Squares of differential operators for a quartic dispersion

(a) On the line, with p = −i d/dx, let H = p⁴ + (1/2)px²p − p² + 4x⁴. Enclose E₀, the infimum of ⟨H⟩.
(b) As in (a), with H = p⁴ + 2px²p − p² + 4x⁴.
(c) As in (a), with H = p⁴ + 4px²p − p² + 4x⁴.

Bounds are rounded outwards (lower ones down, upper ones up). Gaps and percentages come from the rounded numbers as printed.

(a) H is real, so take ψ real. Products are reduced by parts: ∫fψψ′ = −½∫f′ψ², ∫fψ′ψ″ = −½∫f′ψ′² and ∫fψψ″ = ∫(½f″ψ² − fψ′²).

The squares
  ‖ψ″ − (1/4)x²ψ + ψ‖² = ⟨p⁴ + (1/2)px²p − 2p² + (1/16)x⁴ − (1/2)x² + 1/2⟩
  (63/16)‖x²ψ − (20/63)ψ‖² = ⟨(63/16)x⁴ − (5/2)x² + 25/63⟩
  ‖ψ′ + (5/3)xψ‖² = ⟨p² + (25/9)x² − 5/3⟩
  (2/9)‖xψ‖² = ⟨(2/9)x²⟩
add up to ⟨H − 97/126⟩, so E₀ ≥ 97/126 > 0.769.

Mixing xψ′ into the squares does better:
  ‖ψ″ + 2x²ψ + (53/25)xψ′ + (29/25)ψ‖² = ⟨p⁴ + (309/625)px²p − (111/25)p² + 4x⁴ − (202/25)x² + 1804/625⟩
  (7/1250)‖xψ′ + (1/7)ψ‖² = ⟨(7/1250)px²p − 3/4375⟩
  (86/25)‖ψ′ + (263/172)xψ‖² = ⟨(86/25)p² + (69169/8600)x² − 263/50⟩
  (319/8600)‖xψ‖² = ⟨(319/8600)x²⟩
These add up to ⟨H − 831/350⟩, so E₀ ≥ 831/350 > 2.374.

The state e^(−3x²/4) has ⟨p⁴⟩ = 27/16, ⟨px²p⟩ = 3/4, ⟨p²⟩ = 3/4 and ⟨x⁴⟩ = 1/3, so E₀ ≤ 27/16 + 3/8 − 3/4 + 4/3 = 127/48 < 2.646.

The state (1 − x²/6)e^(−x²/2) has ⟨p⁴⟩ = 235/164, ⟨px²p⟩ = 131/164, ⟨p²⟩ = 175/246 and ⟨x⁴⟩ = 59/164, so E₀ ≤ 235/164 + 131/328 − 175/246 + 59/41 = 2519/984 < 2.560.

So 2.374 ≤ E₀ ≤ 2.560, a gap of 7.5% of the height above the least value of H's Weyl symbol (2.49). Numerically (uncertified) E₀ ≈ 2.4851. On the same scale the lower bounds 0.769 and 2.374 miss it by 69% and 4.5%, and the upper bounds 2.646 and 2.560 by 6.5% and 3.0%.

(b) The squares
  ‖ψ″ − x²ψ + ψ‖² = ⟨p⁴ + 2px²p − 2p² + x⁴ − 2x² − 1⟩
  3‖x²ψ − (1/3)ψ‖² = ⟨3x⁴ − 2x² + 1/3⟩
  ‖ψ′ + 2xψ‖² = ⟨p² + 4x² − 2⟩
add up to ⟨H − 8/3⟩, so E₀ ≥ 8/3 > 2.666.

The state e^(−3x²/4) has ⟨p⁴⟩ = 27/16, ⟨px²p⟩ = 3/4, ⟨p²⟩ = 3/4 and ⟨x⁴⟩ = 1/3, so E₀ ≤ 27/16 + 3/2 − 3/4 + 4/3 = 181/48 < 3.771.

So 2.666 ≤ E₀ ≤ 3.771, a gap of 37% of the height above the least value of H's Weyl symbol (2.97). Numerically (uncertified) E₀ ≈ 3.7244. On the same scale the lower bound misses it by 36%, and the upper by 1.6%.

(c) The squares
  ‖ψ″ − 2x²ψ + (3/2)ψ‖² = ⟨p⁴ + 4px²p − 3p² + 4x⁴ − 6x² − 7/4⟩
  2‖ψ′ + (27/16)xψ‖² = ⟨2p² + (729/128)x² − 27/8⟩
  (39/128)‖xψ‖² = ⟨(39/128)x²⟩
add up to ⟨H − 41/8⟩, so E₀ ≥ 41/8 = 5.125.

The state e^(−3x²/4) has ⟨p⁴⟩ = 27/16, ⟨px²p⟩ = 3/4, ⟨p²⟩ = 3/4 and ⟨x⁴⟩ = 1/3, so E₀ ≤ 27/16 + 3 − 3/4 + 4/3 = 253/48 < 5.2709.

So 5.1250 ≤ E₀ ≤ 5.2709, a gap of 4.1% of the height above the least value of H's Weyl symbol (3.52). Numerically (uncertified) E₀ ≈ 5.27075. On the same scale the lower bound misses it by 4.1%, and the upper by 0.0043%.